29 free fermions in a polyomino of 14 squares

· A · · ·
B C D E F
G H I J ·
K L M N ·

A to N are unit squares. Spinless fermions fill the lowest 29 levels λₙ of the continuum −∇² in their union, which has hard walls. Bound each level and the total energy. Which level is sin πx sin πy?

Bounds are rounded outwards (lower ones down, upper ones up). Gaps and percentages come from the printed bounds.

With area 14, the Li–Yau bound on the sum is 2π×29²/14 ≥ 377.4. Cutting the region into rectangles, and freeing each side that isn't entirely wall, lowers every level. A rectangle's levels are π² times the sum of (half-waves/length)² along x and y:

piece | size | hard on | levels/π²
A | 1×1 | left, right, top | 1 + (1/2)² = 5/4; too high: 1 + (3/2)² = 13/4
BCDEGHIJKLMN | 4×3 | left, bottom | (1/8)² + (1/6)² = 25/576; (3/8)² + (1/6)² = 97/576; (1/8)² + (1/2)² = 17/64; (3/8)² + (1/2)² = 25/64; (5/8)² + (1/6)² = 241/576; (5/8)² + (1/2)² = 41/64; (1/8)² + (5/6)² = 409/576; (7/8)² + (1/6)² = 457/576; (3/8)² + (5/6)² = 481/576; (7/8)² + (1/2)² = 65/64; (5/8)² + (5/6)² = 625/576; (9/8)² + (1/6)² = 745/576; (1/8)² + (7/6)² = 793/576; (7/8)² + (5/6)² = 841/576; (3/8)² + (7/6)² = 865/576; (9/8)² + (1/2)² = 97/64; (5/8)² + (7/6)² = 1009/576; (11/8)² + (1/6)² = 1105/576; (9/8)² + (5/6)² = 1129/576; (7/8)² + (7/6)² = 1225/576; (11/8)² + (1/2)² = 137/64; (1/8)² + (3/2)² = 145/64; (3/8)² + (3/2)² = 153/64; (11/8)² + (5/6)² = 1489/576; (9/8)² + (7/6)² = 1513/576; (5/8)² + (3/2)² = 169/64; (13/8)² + (1/6)² = 1537/576; too high: (13/8)² + (1/2)² = 185/64
F | 1×1 | right, bottom, top | (1/2)² + 1 = 5/4; too high: (3/2)² + 1 = 13/4

Hard partitions raise every level:

piece | size | levels/π²
A, F | 1×1 | 1 + 1 = 2; too high: 1 + 2² = 5
BCDEGHIJKLMN | 4×3 | (1/4)² + (1/3)² = 25/144; (1/2)² + (1/3)² = 13/36; (1/4)² + (2/3)² = 73/144; (3/4)² + (1/3)² = 97/144; (1/2)² + (2/3)² = 25/36; (3/4)² + (2/3)² = 145/144; (1/4)² + 1 = 17/16; 1 + (1/3)² = 10/9; (1/2)² + 1 = 5/4; 1 + (2/3)² = 13/9; (3/4)² + 1 = 25/16; (5/4)² + (1/3)² = 241/144; (1/4)² + (4/3)² = 265/144; 1 + 1 = 2; (5/4)² + (2/3)² = 289/144; (1/2)² + (4/3)² = 73/36; (3/4)² + (4/3)² = 337/144; (3/2)² + (1/3)² = 85/36; (5/4)² + 1 = 41/16; (3/2)² + (2/3)² = 97/36; 1 + (4/3)² = 25/9; (1/4)² + (5/3)² = 409/144; (1/2)² + (5/3)² = 109/36; (7/4)² + (1/3)² = 457/144; (3/2)² + 1 = 13/4; (3/4)² + (5/3)² = 481/144; (5/4)² + (4/3)² = 481/144; too high: (7/4)² + (2/3)² = 505/144

Crouzeix–Raviart levels μₙ on triangles of diameter at most h give 1/λₙ ≤ 1/μₙ + (0.1893h)² (Liu). This proves λ₃₂ ≥ 35.6, which lets the Lehmann–Goerisch method turn 31 piecewise polynomial Ritz functions into lower bounds. Level by level, there are four lower bounds and two upper ones:

n | ≥ cut | ≥ enclosing 5×4 box | ≥ Liu | ≥ Lehmann | ≤ Ritz | ≤ partitioned
1 | 0.42 | 1.01 | 1.64 | 1.65186 | 1.65187 | 1.72
2 | 1.66 | 2.19 | 3.47 | 3.48653 | 3.48654 | 3.57
3 | 2.62 | 2.86 | 4.70 | 4.72458 | 4.72460 | 5.01
4 | 3.85 | 4.04 | 6.36 | 6.39469 | 6.39470 | 6.65
5 | 4.12 | 4.16 | 6.67 | 6.69319 | 6.69320 | 6.86
6 | 6.32 | 5.94 | 9.34 | 9.42052 | 9.42055 | 9.94
7 | 7.00 | 6.02 | 9.38 | 9.42913 | 9.42915 | 10.49
8 | 7.83 | 6.93 | 10.67 | 10.72709 | 10.72711 | 10.97
9 | 8.24 | 7.13 | 11.62 | 11.68787 | 11.68789 | 12.34
10 | 10.02 | 8.78 | 12.64 | 12.72416 | 12.72418 | 14.26
11 | 10.70 | 9.10 | 13.90 | 14.00135 | 14.00138 | 15.43
12 | 12.33 | 10.26 | 15.08 | 15.17884 | 15.17886 | 16.52
13 | 12.33 | 10.48 | 15.58 | 15.68645 | 15.68648 | 18.17
14 | 12.76 | 11.44 | 16.64 | 16.76292 | 16.76294 | 19.74
15 | 13.58 | 11.86 | 18.24 | 18.40116 | 18.40118 | 19.74
16 | 14.41 | 12.33 | 19.52 | 19.68181 | 19.68186 | 19.74
17 | 14.82 | 13.42 | 19.60 | 19.73920 | 19.73921 | 19.81
18 | 14.95 | 14.82 | 19.74 | 19.92063 | 19.92067 | 20.02
19 | 17.28 | 15.42 | 22.46 | 22.68355 | 22.68366 | 23.10
20 | 18.93 | 15.81 | 22.81 | 23.07009 | 23.07016 | 23.31
21 | 19.34 | 16.18 | 24.35 | 24.58070 | 24.58092 | 25.30
22 | 20.99 | 16.67 | 25.40 | 25.68769 | 25.68789 | 26.60
23 | 21.12 | 17.00 | 25.57 | 25.86508 | 25.86532 | 27.42
24 | 22.36 | 18.97 | 27.19 | 27.50881 | 27.50922 | 28.04
25 | 23.59 | 19.73 | 28.76 | 29.15365 | 29.15407 | 29.89
26 | 25.51 | 19.76 | 29.31 | 29.68310 | 29.68389 | 31.33
27 | 25.92 | 19.96 | 30.82 | 31.26575 | 31.26682 | 32.08
28 | 26.06 | 21.73 | 31.48 | 31.92085 | 31.92323 | 32.97
29 | 26.33 | 21.81 | 31.95 | 32.36902 | 32.37155 | 32.97

Below, bracketing sums the cut and partitioned columns, and the finer Liu row and the last row sum theirs. The other rows are separate runs. Rows with a polynomial degree use Lehmann–Goerisch and Ritz, on meshes that are plain or graded towards the re-entrant corners. Liu's totals are compared with the last upper bound.

method | size | total ≥ | total ≤ | gap/upper | time
bracketing | 3 and 3 pieces | 405 | 544 | 26% | –
Liu, h = 0.35 | 636 edges | 451.7 | – | 13% | 0.1 s
Liu, h = 0.088 | 10608 edges | 514.8 | – | 1.0% | 2.9 s
degree 2 | 189 functions | no bound, as Ritz value 31 is 36.90 | 545.1 | – | 20 ms
degree 3 | 451 functions | 510 | 522 | 2.3% | 70 ms
degree 3, graded | 757 functions | 514.6 | 521.3 | 1.3% | 0.1 s
degree 5, graded | 3051 functions | 520.1002 | 520.1091 | 0.0017% | 0.4 s

The function sin πx sin πy vanishes on every grid line, so 2π² = 19.739… is an exact level. Only the enclosure of λ₁₇ contains it, so it is that level, and simple. It has 14 nodal domains, where Courant's theorem allows 17.